A gap by homotopy, when a simple bound is too crude: two C–S σ bonds and two lone pairs of the molecule CSC(C)=N

The molecule C₃H₇NS (SMILES CSC(C)=N, with its heavy atoms numbered from the left). Bond lengths in Å: C1–S 1.82; S–C3 1.80. We keep 8 electrons in 6 localized RHF/6-31G orbitals, and freeze the other 40. Filled in the mean field: 1 = σ(S–C3), 2 = σ(C1–S), 3 = sp(S), 4 = p(S). Empty: 5 = σ*(C1–S), 6 = σ*(S–C3).
H = Σ h_pq E_pq + ½ Σ (pq|rs) (E_pq E_rs − δ_qr E_ps), where E_pq = a†_p↑ a_q↑ + a†_p↓ a_q↓. It is defined by these rounded integrals, in millihartree, with h_pq = h_qp and (pq|rs) = (qp|rs) = (rs|pq). Any others are small, and are set to zero.
h11 = −3506, h22 = −3415, h33 = −3492, h44 = −3163, h55 = −2644, h66 = −2633, h12 = −151, h13 = −222, h15 = 26, h16 = −332, h23 = −219, h25 = 402, h26 = −39, h35 = 69, h36 = −86, h56 = −25
(11|11) = 607, (11|22) = 347, (11|33) = 367, (11|44) = 391, (11|55) = 333, (11|66) = 527, (22|22) = 582, (22|33) = 366, (22|44) = 380, (22|55) = 515, (22|66) = 332, (33|33) = 578, (33|44) = 451, (33|55) = 374, (33|66) = 372, (44|44) = 458, (44|55) = 364, (44|66) = 369, (55|55) = 502, (55|66) = 321, (66|66) = 507
(12|12) = 15, (13|13) = 22, (14|14) = 28, (15|15) = 14, (16|16) = 130, (23|23) = 24, (24|24) = 25, (25|25) = 130, (26|26) = 14, (34|34) = 80, (35|35) = 44, (36|36) = 42, (45|45) = 18, (46|46) = 18, (56|56) = 15
(11|12) = 18, (11|13) = 33, (11|15) = −3, (11|16) = −47, (11|25) = −70, (11|26) = 28, (11|35) = 10, (11|36) = 61, (11|56) = −13, (22|12) = 19, (22|13) = 1, (22|15) = −26, (22|16) = 63, (22|23) = 35, (22|25) = 28, (22|26) = 5, (22|35) = −58, (22|36) = −7, (22|56) = −12, (33|12) = −7, (33|13) = 2, (33|15) = 17, (33|16) = 88, (33|23) = 1, (33|25) = −97, (33|26) = −16, (33|35) = 21, (33|36) = −19, (33|56) = 30, (44|12) = 12, (44|13) = 20, (44|15) = −3, (44|16) = 67, (44|23) = 19, (44|25) = −78, (44|26) = 5, (44|35) = −10, (44|36) = 13, (44|56) = 4, (55|12) = 8, (55|13) = 6, (55|15) = −17, (55|16) = 60, (55|23) = 18, (55|25) = 44, (55|26) = −1, (55|35) = −39, (55|36) = −1, (55|56) = −5, (66|12) = 8, (66|13) = 15, (66|15) = 3, (66|16) = −58, (66|23) = 6, (66|25) = −65, (66|26) = 18, (66|35) = 3, (66|36) = 40, (66|56) = −6
(12|13) = 2, (12|15) = −12, (12|16) = 8, (12|23) = 2, (12|25) = −8, (12|26) = 12, (12|35) = −5, (12|36) = 4, (12|56) = −12, (13|15) = 2, (13|16) = 14, (13|23) = −10, (13|25) = −7, (13|26) = 4, (13|35) = 15, (13|36) = 27, (13|56) = −1, (14|24) = 10, (14|34) = 23, (14|45) = −6, (14|46) = 18, (15|16) = −6, (15|23) = −5, (15|25) = −7, (15|26) = −10, (15|35) = 10, (15|56) = 13, (16|23) = 7, (16|25) = −25, (16|26) = −7, (16|35) = −4, (16|36) = −13, (16|56) = 8, (23|25) = −13, (23|26) = −1, (23|35) = −29, (23|36) = −15, (23|56) = −1, (24|34) = 22, (24|45) = −19, (24|46) = 6, (25|26) = −6, (25|35) = −11, (25|36) = −4, (25|56) = −8, (26|36) = 10, (26|56) = −13, (34|45) = −15, (34|46) = 15, (35|36) = 20, (35|56) = 6, (36|56) = −6, (45|46) = −3

The aim is a proved window on the lowest singlet level of one symmetry, starting from an operator below H whose levels can be written down. The exact low levels and their states were computed first, by diagonalization. No proof relies on them, but they were used to pose the problem, and help to choose the symmetry, where to start, which bounds to try or keep and when to stop. A ket such as |22u2d0⟩ is the normalized, spin-adapted configuration with those occupations n1, n2, …, where u and d are single electrons that raise and lower the running spin by ½ (Condon–Shortley phases, creators in orbital order). Numbers are shown rounded, so 0.00 need not be exactly zero, and bounds are rounded outwards. Any number whose inputs aren't all shown comes from unrounded values, and a list of the lowest or largest may stop within a tie.

Setting up
Every term of H conserves the parity of n4. E₁ ≤ E₂ ≤ … are the levels of H on the 65 singlet configurations of 8 electrons with n4 even.
Measure energies from ⟨222200|H|222200⟩ = −16107. The mean field of |222200⟩, F_pq = h_pq + Σ_r n_r [(pq|rr) − ½(pr|rq)], has F11 = −754, F22 = −711, F33 = −672, F44 = −394, F55 = 322, F66 = 363, F12 = −104, F13 = −170, F23 = −169 and F56 = −12, with the rest at most 2 in size.
The lowest diagonal energies:
  |222200⟩ at 0
  ⟨22u2d0|H|22u2d0⟩ = F55 − F33 − (33|55) + 2(35|35) = 322 + 672 − 374 + 2·44 = 708 (sp(S) → σ*(C1–S))
  ⟨22u20d|H|22u20d⟩ = F66 − F33 − (33|66) + 2(36|36) = 363 + 672 − 372 + 2·42 = 747 (sp(S) → σ*(S–C3))
  |2u220d⟩ at 770, |u222d0⟩ at 771, |2u22d0⟩ at 778

A trial state for E₁
Let ψ be the normalized lowest state in a trial space of selected configurations, with the mean μ (an upper bound), the residual r = (H − μ)ψ and the variance σ² = |r|². Select |222200⟩. Then μ = 0.0 and σ² = 42700. Adding a configuration f, with residual r and Δ = H_ff − μ, should lower μ by the second-order gain √(Δ²/4 + r²) − Δ/2 ≈ r²/Δ. Each addition cancels its share of σ², but brings new residuals.
Candidates to add:
  |220220⟩: r = 44, Δ = 1660, gain 1.2, share 5%
  |220202⟩: r = 42, Δ = 1751, gain 1.0, share 4%
  |202220⟩ (σ(C1–S)² → σ*(C1–S)²): r = 130, Δ = 1350, gain 12, share 40%
  |022202⟩ (σ(S–C3)² → σ*(S–C3)²): r = 130, Δ = 1500, gain 11, share 40%
Add |220220⟩, |202220⟩ and |022202⟩, the best three of these for μ. Then μ = −24.4 and σ² = 9860. If the first level is E and the second is at least β > μ, then ⟨(H − E)(H − β)⟩ ≥ 0 gives Temple's bound E ≥ μ − σ²/(β − μ), whose last term is the loss.

Dropping every square
For any occupations ν, put ρ_pp = n_p − ν_p and, for p < q, ρ_pq = E_pq + E_qp. With a and b running over these pairs, H = c + Σ u_a ρ_a + W, where W = ½ Σ (a|b) ρ_a ρ_b and u_pq = h_pq + Σ_r [ν_r (pq|rr) − ½(pr|rq)]. Any part of W with a positive definite matrix is a sum of squares and can be dropped, as in Onsager's argument.
Take ν from |222200⟩, so that u_pq = F_pq + ½ Σ_r (ν_r − 1)(pr|rq):
  u11 = −754 + ½(607 + 15 + 22 + 28 − 14 − 130) = −490
  u22 = −711 + ½(15 + 582 + 24 + 25 − 130 − 14) = −460
  u33 = −672 + ½(22 + 24 + 578 + 80 − 44 − 42) = −363
  u44 = −394 + ½(28 + 25 + 80 + 458 − 18 − 18) = −116.5
  u55 = 322 + ½(14 + 130 + 44 + 18 − 502 − 15) = 166.5
  u66 = 363 + ½(130 + 14 + 42 + 18 − 15 − 507) = 204
  u12 = −104 + ½(18 + 19 − 10 + 10 + 7 + 7) = −78.5
  u13 = −170 + ½(33 + 2 + 2 + 23 − 10 + 13) = −138.5
  u16 = 0 + ½(−47 + 12 + 27 + 18 − 13 + 58) = 27.5
  u23 = −169 + ½(2 + 35 + 1 + 22 + 11 − 10) = −138.5
  u25 = 0 + ½(−12 + 28 − 29 − 19 − 44 + 13) = −31.5
  u15 = 1.5, u26 = −2, u35 = 20, u36 = −17.5, u56 = −4
There W has the mean ½ Σ (pq|pq)⟨ρ_pq²⟩ = 14 + 130 + 130 + 14 + 44 + 42 + 18 + 18 = 410, so c = −410. The rounded matrix (a|b) is positive definite, by an exact check, once 1 is added to each (pq|pq) with p < q. As ρ_pq² ≤ 4, this shows that W ≥ −½·1·4·15 = −30. That leaves the one-electron operator 2419 + Σ u_pq E_pq. Rotating the orbitals within each symmetry to diagonalize u turns its diagonal into −676.7, −398.0, −243.3, −116.5, 168.9 and 206.7. The lowest fillings in this sector:
  222200, one singlet: 2419 − 2·676.7 − 2·398.0 − 2·243.33 − 2·116.5 = −450.1
  221210, one singlet: −450.1 + 243.3 + 168.9 = −37.9
  221201, one singlet: −450.1 + 243.3 + 206.7 = −0.1
  212210, one singlet: −450.1 + 398.0 + 168.9 = 116.8
  222020, one singlet: −450.1 + 2·116.5 + 2·168.9 = 120.7
So E₁ ≥ −451, E₂ ≥ −38, E₃ ≥ −1 and E₄ ≥ 116. With β = −38, which isn't above μ, there's no bound yet.

Putting the squares back gradually
Call that one-electron operator B. As V = H − B ≥ 0, every level of H(s) = B + sV rises with s. So start from a level of B that is high enough, and raise s, so that the level below rises towards it. A lower bound on that level there holds for all larger s, which leaves one level fewer to follow (Goerisch's and Plum's homotopy).
The eigenvalues θ₁ ≤ θ₂ ≤ … of H in a trial space of selected configurations (Ritz values) bound the levels from above. Their unit vectors φ_k, with the largest coefficient positive, have residuals r_k = (H − θ_k)φ_k outside that space. Lehmann's bound is Temple's for m states at once. If level m + 1 is at least β > θ_m, then levels 1 to m are at least the eigenvalues, in order, of the matrix L_kl = θ_k δ_kl − r_k·r_l/√((β − θ_k)(β − θ_l)). For every s, select the 53 configurations with at most three electrons moved from |222200⟩. Each bound is L's top eigenvalue. At each stage, scan all the remaining s up to 1, in steps of 0.02, and take the one with the highest bound plus 15s, which favours long steps. The rows show that s, up to two others near it and the one nearest the estimate. The homotopy was run from each of B's levels 3 to 8, in each of two trial spaces. The run below was picked, among those of at most four stages that raise s at least twice, for a wide gap at a low cost. A run with more stages reached β = 148 (computed).
At s = 0, θ₃ = −0.1 belongs to 0.83|22u20d⟩ − 0.40|2u220d⟩ + …, in which ⟨V⟩ = 620. So it should reach β = 116 near s = 116/620 = 0.19. From the scan:
  s = 0.1: θ₃ = 60.5, L33 = 60.5 − 0.925/55.5 = 60.5, level 3 ≥ 60
  s = 0.18: θ₃ = 107.1, L33 = 107.1 − 0.992/8.90 = 106.99, level 3 ≥ 106
  s = 0.22: θ₃ = 129.8, too far
Take s = 0.18, so E₃ ≥ 106.
At s = 0.18, θ₂ = 71 belongs to 0.83|22u2d0⟩ − 0.38|u222d0⟩ + …, in which ⟨V⟩ = 583. So it should reach β = 106 near s = 0.18 + 35/583 = 0.24. From the scan:
  s = 0.18: θ₂ = 70.8, L22 = 70.78 − 1.31/35.2 = 70.7, level 2 ≥ 70
  s = 0.2: θ₂ = 82.4, L22 = 82.39 − 1.16/23.6 = 82.3, level 2 ≥ 82
  s = 0.24: θ₂ = 105.3, L22 = 105.332 − 0.994/0.668 = 103.8, level 2 ≥ 103
Take s = 0.24, so E₂ ≥ 103.

Closing the window on E₁
With β = 103, E₁ ≥ −24.4 − 9860/127.4 = −102. From here, aim for a window of at most 2 on E₁.

Improving the trial state for E₁
The largest |r| are 40 on |2ud220⟩, 39 on |220202⟩ and 37 on |u2d202⟩. Totals above each cut:
  above 20: eight configurations, gain 5.4, share 83%
  above 10: 14 configurations, gain 6.3, share 95%
  above 5: 20 configurations, gain 6.5, share 99%
  above 3: 27 configurations, gain 6.6, share 99.6%
This step's goal is to bring the window on E₁ below 1.8. Of the cuts on |r| that were tried (30, 20, 10 and 5), take the highest that meets the goal. Add all above 5, and then any whose new residuals are above it, which takes the trial space from four to 28 configurations. Then μ = −30.91 and σ² = 228. So E₁ ≥ −30.909 − 228/134 = −32.62.

Result
So E₁ lies in [−32.62, −30.9], a window of 1.72. Diagonalization gives E₁ = −31.079 and E₂ = 486 (computed).

A second case: 7 electrons in a doublet, with the same Hamiltonian

The aim is a proved window on the lowest doublet level of one symmetry, starting from an operator below H whose levels can be written down. Again the exact levels and states were used to pose the problem, and help to choose the symmetry, where to start, which bounds to try or keep and when to stop.

Setting up
Every term of H conserves the parity of n4. E₁ ≤ E₂ ≤ … are the levels of H on the 95 doublet configurations of 7 electrons with n4 odd.
Measure energies from ⟨222u00|H|222u00⟩ = −15713. The mean field of |222u00⟩ has F11 = −1131, F22 = −1078.5, F33 = −1083, F44 = −623, F55 = −33, F66 = 3, F12 = −111, F13 = −178.5, F16 = −58, F23 = −177, F25 = 68.5 and F56 = −17.5, with the rest at most 4.5 in size.
The lowest diagonal energies:
  |222u00⟩ at 0
  ⟨2u2du0|H|2u2du0⟩ = F55 − F22 − (22|55) + 1.5(24|24) + ½(25|25) = −33 + 1078.5 − 515 + 1.5·25 + ½·130 = 633 (σ(C1–S) → σ*(C1–S))
  ⟨u22d0u|H|u22d0u⟩ = F66 − F11 − (11|66) + 1.5(14|14) + ½(16|16) = 3 + 1131 − 527 + 1.5·28 + ½·130 = 714 (σ(S–C3) → σ*(S–C3))
  |22uud0⟩ at 720, |2u2ud0⟩ at 731, |22uu0d⟩ at 755

A trial state for E₁
Select |222u00⟩. Then μ = 0.0 and σ² = 60000.
Candidates to add:
  |220u20⟩: r = 44, Δ = 1772, gain 1.1, share 3%
  |2u2ud0⟩: r = −72.3, Δ = 731, gain 7.1, share 9%
  |2u2du0⟩: r = −68.6, Δ = 633, gain 7.35, share 8%
  |202u20⟩ (σ(C1–S)² → σ*(C1–S)²): r = 130, Δ = 1375, gain 12, share 28%
  |u22u0d⟩: r = 60, Δ = 806, gain 4.4, share 6%
  |u22d0u⟩: r = 60, Δ = 714, gain 5.0, share 6%
  |022u02⟩ (σ(S–C3)² → σ*(S–C3)²): r = 130, Δ = 1534, gain 11, share 28%
Add all but |220u20⟩ and |u22u0d⟩, the best five of these for μ. Then μ = −36.9 and σ² = 13000.

Dropping every square
Take ν from |222u00⟩, so that u_pq = F_pq + ½ Σ_r (ν_r − 1)(pr|rq):
  u11 = −1131 + ½(607 + 15 + 22 − 14 − 130) = −881
  u22 = −1078.5 + ½(15 + 582 + 24 − 130 − 14) = −840
  u33 = −1083 + ½(22 + 24 + 578 − 44 − 42) = −814
  u44 = −623 + ½(28 + 25 + 80 − 18 − 18) = −574.5
  u55 = −33 + ½(14 + 130 + 44 − 502 − 15) = −197.5
  u66 = 3 + ½(130 + 14 + 42 − 15 − 507) = −165
  u12 = −111 + ½(18 + 19 − 10 + 7 + 7) = −90.5
  u25 = 68.5 + ½(−12 + 28 − 29 − 44 + 13) = 46.5
  u35 = 2.5 + ½(2 − 13 + 21 + 39 + 6) = 30
  u36 = −4.5 + ½(14 − 1 − 19 − 6 − 40) = −30.5
  u13 = −158.5, u15 = 4.5, u16 = −39.5, u23 = −157.5, u26 = −7, u56 = −8
There W has the mean ½ Σ (pq|pq)⟨ρ_pq²⟩ = ½·28 + 14 + 130 + ½·25 + 130 + 14 + ½·80 + 44 + 42 + ½·18 + ½·18 = 458.5, so c = −458.5. The rounded matrix (a|b) is positive definite, by an exact check, once 1 is added to each (pq|pq) with p < q. As ρ_pq² ≤ 4, this shows that W ≥ −½·1·4·15 = −30. That leaves the one-electron operator 5156 + Σ u_pq E_pq. Rotating the orbitals within each symmetry to diagonalize u turns its diagonal into −1121.4, −772.8, −647.8, −574.5, −195.9 and −159.6. The lowest fillings in this sector:
  222100, one doublet: 5156 − 2·1121.4 − 2·772.77 − 2·647.8 − 574.5 = −502.4
  221110, two doublets: −502.4 + 647.8 − 195.9 = −50.5
  221101, two doublets: −502.4 + 647.8 − 159.6 = −14.2
  212110, two doublets: −502.4 + 772.77 − 195.92 = 74.45
  212101, two doublets: −502.4 + 772.77 − 159.63 = 110.7
  220120, one doublet: −502.4 + 2·647.78 − 2·195.92 = 401.3
So E₁ ≥ −503, E₂ ≥ −51, E₇ ≥ 74 and E₈ ≥ 110. With β = −51, which isn't above μ, there's no bound yet.

Putting the squares back gradually
For every s, select the 86 configurations with at most three electrons moved from |222u00⟩. The homotopy was run from each of B's levels 3 to 8, in each of two trial spaces. The run below was picked, among those of at most four stages that raise s at least twice, for a wide gap at a low cost. A run with more stages reached β = 48 (computed).
At s = 0, θ₇ = 74 belongs to 0.59|u22ud0⟩ − 0.57|2u2ud0⟩ + …, in which ⟨V⟩ = 613. So it should reach β = 110 near s = 36/613 = 0.06. From the scan:
  s = 0: θ₇ = 74.4, L77 = 74.4 − 0.816/35.6 = 74.4, level 7 ≥ 74
  s = 0.04: θ₇ = 98.9, L77 = 98.9 − 0.496/11.1 = 98.9, level 7 ≥ 98
  s = 0.06: θ₇ = 111.1, too far
Take s = 0.04, so E₇ ≥ 98. There θ₆ = 94.0 leaves no room for another step, but the same matrix gives E₆ ≥ 93.
At s = 0.04, θ₅ = 10 belongs to 0.57|22ud0u⟩ + 0.51|22uu0d⟩ + …, in which ⟨V⟩ = 606. So it should reach β = 93 near s = 0.04 + 83/606 = 0.18. From the scan:
  s = 0.16: θ₅ = 81.3, L55 = 81.3 − 4.89/11.7 = 80.9, level 5 ≥ 80
  s = 0.18: θ₅ = 92.8, L55 = 92.838 − 7.10/0.162 = 49.0, the other entries lift the top eigenvalue to 83.7, level 5 ≥ 83
  s = 0.22: θ₅ = 115.7, too far
Take s = 0.18, so E₅ ≥ 83. There θ₄ = 84.5 leaves no room for another step, but the same matrix gives E₄ ≥ 58. There θ₃ = 58.0 leaves no room for another step, but the same matrix gives E₃ ≥ 48.
At s = 0.18, θ₂ = 42 belongs to 0.55|22udu0⟩ − 0.49|22uud0⟩ + …, in which ⟨V⟩ = 502. So it should reach β = 48 near s = 0.18 + 6/502 = 0.19. From the scan:
  s = 0.18: θ₂ = 42.2, L22 = 42.154 − 9.39/5.85 = 40.55, level 2 ≥ 40
  s = 0.2: θ₂ = 52.2, too far
Take s = 0.18, so E₂ ≥ 40.

Closing the window on E₁
With β = 40, E₁ ≥ −36.9 − 13010/76.9 = −207. From here, aim for a window of at most 5 on E₁.

Improving the trial state for E₁
The largest |r| are 41 on |u22u0d⟩, 38 on |220u02⟩ and 38 on |u2du02⟩. Totals above each cut:
  above 20: 10 configurations, gain 7.1, share 78%
  above 10: 22 configurations, gain 8.7, share 96%
  above 3: 40 configurations, gain 9.0, share 99.3%
  above 1: 63 configurations, gain 9.1, share 99.95%
This step's goal is to bring the window on E₁ below 4.6. Of the cuts on |r| that were tried (30, 20, 10, 5 and 3), take the highest that meets the goal. Add all above 5, and then any whose new residuals are above it, which takes the trial space from six to 46 configurations. Then μ = −45.99 and σ² = 230. So E₁ ≥ −45.99 − 230/86.0 = −48.67.

Result
So E₁ lies in [−48.67, −45.99], a window of 2.68. Diagonalization gives E₁ = −46.117 and E₂ = 419 (computed).